The saturation field of the spin-½ Heisenberg cross-coupled ladder

Each cell n ∈ ℤ has spins aₙ and bₙ of length ½ (ħ = 1), and

H = H₀ − h Sᶻ_total, with H₀ = Σₙ [aₙ·aₙ₊₁ + bₙ·bₙ₊₁ + aₙ·bₙ + 0.5 (aₙ·bₙ₊₁ + bₙ·aₙ₊₁)].

Bracket h_sat, the least h at which the polarized state is a ground state.

Upper bounds are rounded up, after adding a tiny safety margin.

The polarized state has ⟨H₀⟩ = 3 × 1/4 + 2 × 0.5 × 1/4 = 1 per cell. A magnon (one spin lowered by a step) of momentum k costs an eigenvalue of h + T, where the Hermitian matrix T has

T_aa = −2 + cos k, T_bb = −2 + cos k, T_ab = 0.5 + 0.5 cos k.

With u = cos k, det(h + T) = (h + 0.5u − 2.5)(h + 1.5u − 1.5). This is h(h − 2) at k = 0 and (h − 3)² at k = π. Over all k, the largest root in h occurs at k = π. Below it a magnon lowers the energy, so h_sat ≥ h₁ = 3, where det(h + T) = 0.75(u + 1)².

For each spin let ν = ½ − Sᶻ and β = S⁺. Then, summing the quadratic form over sites, H = const + β†(h + T)β + V, with

V = Σₙ [ν(aₙ)ν(aₙ₊₁) + ν(bₙ)ν(bₙ₊₁) + ν(aₙ)ν(bₙ) + 0.5 [ν(aₙ)ν(bₙ₊₁) + ν(bₙ)ν(aₙ₊₁)]].

Every part is nonnegative at h₁, so h_sat = h₁ exactly.

For comparison, H is the sum of the translates of

K = a₁·a₂ + b₁·b₂ + (1/2) (a₁·b₁ + a₂·b₂ + a₁·b₂ + b₁·a₂) − h[(1/2) (aᶻ₁ + aᶻ₂ + bᶻ₁ + bᶻ₂)],

whose polarized state lies below all its states with 1, 2, 3 and 4 magnons beyond h ≈ 3.00000, 2.500, 1.000 and 0.000, so h_sat ≤ 3.00001.

With coupling g on aₙ·bₙ₊₁ + bₙ·aₙ₊₁, the cluster a₁…b₃ confirms each h₁ as h_sat to 0.00001:

g | h₁ | reached at
−0.5 | 3 | k = π
0.25 | 3 | k = π
0.75 | 3.5 | k = π
1 | 4 | k = π
1.5 | 5 | k = π
2 | 6 | k = π